Bounds on ground-state correlations in the Emery model on the CuO₃ chain

Spin-½ holes move on an infinite one-dimensional lattice with sites A, B, C and D in each cell. A is copper, and the rest oxygen. Each cell's bonds, with the far end's cell offset in brackets, are of two types:
  α (Cu–O): A–B, B–A(1)
  β (Cu–O): A–C, A–D
Coordination numbers are 4 for A, 2 for B, and 1 for C and D.

  H = Σ_bonds [−t T_ij + V n_i n_j] + Σ_sites [U d_i + ε n_i],

with T_ij = Σ_σ (c†_iσ c_jσ + h.c.), n_i = n_i↑ + n_i↓ and d_i = n_i↑ n_i↓. Here t = 1 and V = 0.5; U = 10, ε = 0 on A; U = 3, ε = 1 on B, C and D. There are n = 3/8 holes per site, or 3/2 per cell, and e is the ground-state energy per site. What can be proved about ⟨d(B0)⟩ and ⟨n(B0)⟩ and about other local means, in any ground state averaged over the translations and point symmetries of H? Sites are named by position, so B1 is site B of cell 1.

Bounds and proved ranges are rounded outwards (lower ends down, upper ends up). Percentages and ratios come from the printed numbers.

Averaging also over spin rotations changes none of the means bounded here. The state's expectation values (moments) have the given density, and obey four more kinds of constraint. Minimizing and maximizing a mean over all symmetric moments that do so is a semidefinite program, whose dual certifies the range.

Positivity: ⟨O†O⟩ ≥ 0 for every O on one bond, and for all linear combinations of the following. Operators are taken from windows: those of radius 0 to 2, counted in bonds, around the sites A0 B0 hold 2, 6 and 10 sites. The largest supplies c_i; b_i. That of radius 1 supplies S_i; {n_i, n_i²}; c_i c_i; c†_i c_j; c_i c_j; ñ_i c_j; S_i c_j; c†_i c_j c_j; S_i S_j; S_i c_l. Here a pair i, j is a bond; l is two bonds from i; ñ_i = n_i − 1; b_iσ = (2n_i,−σ − 1)c_iσ; S is the spin. Adjoints and all spin components are included. Positivity is also imposed for all O on the sites A0 C0 D0, A0 B0 C0, A0 B0 A1 and B0 A1 B1. These involve 719 moments and give e ≥ −0.3700.

Energy: a ground state lies below every trial state. Uncorrelated sites, filled at random so as to minimize just the on-site terms, have energy 5/24. A Hartree–Fock state in a doubled cell (local spins up to 0.26, a net spin of 0.06 per site, densities that differ by up to 0.12 on equivalent sites) gives e ≤ −0.2605. Matrix-product states of bond dimension 16, 40 and 100 give e ≤ −0.3486, −0.3503 and −0.3506. So the moments' energy is held below −0.3506.

Stationarity: ⟨[H, O]⟩ = 0 for every number-conserving O. A search among O of low degree gave 25 independent equations with no new moments, raising the bound to −0.3689. Examples follow. We write X_ij = Σ_σ (c†_iσ c_jσ + h.c.) n_i,−σ.
O = Σ_σ c†_iσ c_jσ − h.c., with i = B1, j = A1, gives after merging equivalent terms
  −2⟨n(A1)⟩ + 2⟨n(B1)⟩ + ⟨T(A1,B1)⟩ − 9.5⟨X(A1,B1)⟩ + 2.5⟨X(B1,A1)⟩ + 2⟨T(B1,C1)⟩ − ⟨T(A1,A2)⟩ + ⟨T(B0,B1)⟩ − ⟨n(C1) T(A1,B1)⟩ + 0.5⟨n(A1) T(B1,A2)⟩ − 0.5⟨n(B0) T(A1,B1)⟩ = 0.
From the best trial state's unrounded means these terms are about −1.29120, 0.68306, 0.67008, −1.17753, 0.21758, 0.85102, −0.25213, 0.31241, −0.11728, 0.20069 and −0.09648, with sum 0.00022. Without stationarity, the moments found at the lowest and highest ⟨d(B0)⟩ make it −0.44 and 0.62.
O = Σ_σ c†_iσ c_jσ − h.c., with i = C0, j = A0, gives after merging equivalent terms
  −2⟨n(A0)⟩ + 2⟨n(C0)⟩ + ⟨T(A0,C0)⟩ − 9.5⟨X(A0,C0)⟩ + 2.5⟨X(C0,A0)⟩ + 2⟨T(B0,C0)⟩ + ⟨T(C0,D0)⟩ − ⟨n(B0) T(A0,C0)⟩ − 0.5⟨n(C0) T(A0,D0)⟩ = 0.
From the best trial state's unrounded means these terms are about −1.291, 0.513, 0.729, −1.188, 0.149, 0.851, 0.493, −0.197 and −0.059, which cancel to three decimals. Without stationarity, the moments found at the lowest and highest ⟨d(B0)⟩ make it 0.04 and 0.03.

Stability: the state is a ground state of H − μN for some chemical potential μ, so ⟨O†[H − μN, O]⟩ ≥ 0. This is imposed for linear combinations of one-site operators from the window of radius 1. Since μ is unknown, they have to conserve N. For Hermitian O it is the sum rule ⟨[O, [H, O]]⟩ ≥ 0:
  O = d(B0) gives 2⟨X(B0,A0)⟩ ≥ 0;
  O = n(B0) gives 2⟨T(A0,B0)⟩ ≥ 0.

The table has the proved ranges as constraints are added, and then as some are weakened again.
constraints | ⟨d(B0)⟩ | ⟨n(B0)⟩ | seconds
single bonds and energy | 0.0000 to 0.2163 | 0.014 to 0.902 | 0.1
positivity and energy | 0.0000 to 0.0500 | 0.203 to 0.553 | 3
+ stationarity | 0.0054 to 0.0306 | 0.282 to 0.438 | 3
+ stability | 0.0054 to 0.0306 | 0.282 to 0.438 | 3
all four, with the mean-field ceiling −0.2605 | 0.0000 to 0.0980 | 0.126 to 0.610 | 3
no energy ceiling | 0.0000 to 0.4875 | 0.000 to 1.179 | 3
no energy ceiling and no stability | 0.0000 to 0.5994 | 0.000 to 1.336 | 3
For ⟨d(B0)⟩, stationarity narrows the range by 50%. With no ceiling it is 19 times as wide, and there stability cuts 19% of the range. For ⟨n(B0)⟩, stationarity narrows the range by 55%. With no ceiling it is 7.6 times as wide, and there stability cuts 12% of the range.

With all constraints, the proved ranges are these, beside uncertified values.
mean | bonds apart | proved range | best trial state | mean field
⟨n(B0)⟩ | 0 | 0.282 to 0.438 | 0.342 | 0.352
⟨n(C0)⟩ | 0 | 0.210 to 0.284 | 0.256 | 0.264
⟨n(A0)⟩ | 0 | 0.615 to 0.680 | 0.646 | 0.620
⟨d(B0)⟩ | 0 | 0.0054 to 0.0306 | 0.0126 | 0.0304
⟨d(C0)⟩ | 0 | 0.002 to 0.014 | 0.005 | 0.017
⟨d(A0)⟩ | 0 | 0.017 to 0.030 | 0.022 | 0.049
⟨T(A0,B0)⟩ | 1 | 0.621 to 0.754 | 0.670 | 0.645
⟨T(A0,C0)⟩ | 1 | 0.645 to 0.763 | 0.729 | 0.771
⟨S(A0)·S(C0)⟩ | 1 | −0.087 to −0.034 | −0.068 | −0.044
⟨S(A0)·S(B0)⟩ | 1 | −0.112 to −0.034 | −0.067 | −0.044
⟨S(A0)·S(A1)⟩ | 2 | −0.203 to 0.091 | −0.038 | 0.041
⟨S(C0)·S(D0)⟩ | 2 | −0.065 to 0.008 | −0.029 | −0.025
⟨n(A0) n(C0)⟩ | 1 | 0.057 to 0.121 | 0.095 | 0.069
⟨n(A0) n(B0)⟩ | 1 | 0.114 to 0.226 | 0.162 | 0.162
⟨n(A0) n(A1)⟩ | 2 | 0.315 to 0.512 | 0.417 | 0.380
⟨n(C0) n(D0)⟩ | 2 | 0.013 to 0.100 | 0.039 | 0.034

The sign of the spin correlation is antiferromagnetic for ⟨S(A0)·S(C0)⟩ and ⟨S(A0)·S(B0)⟩, and left open for ⟨S(A0)·S(A1)⟩ and ⟨S(C0)·S(D0)⟩. The ranges prove, for instance, ⟨n(A0)⟩ > ⟨n(B0)⟩, ⟨n(A0)⟩ > ⟨n(C0)⟩, ⟨d(A0)⟩ > ⟨d(C0)⟩ and ⟨n(A0) n(A1)⟩ > ⟨n(C0) n(D0)⟩. They exclude the mean-field value of ⟨d(C0)⟩, ⟨d(A0)⟩ and ⟨T(A0,C0)⟩. The energy itself is known to 3.3% of the 0.5589 gained over the uncorrelated sites: −0.3689 ≤ e ≤ −0.3506.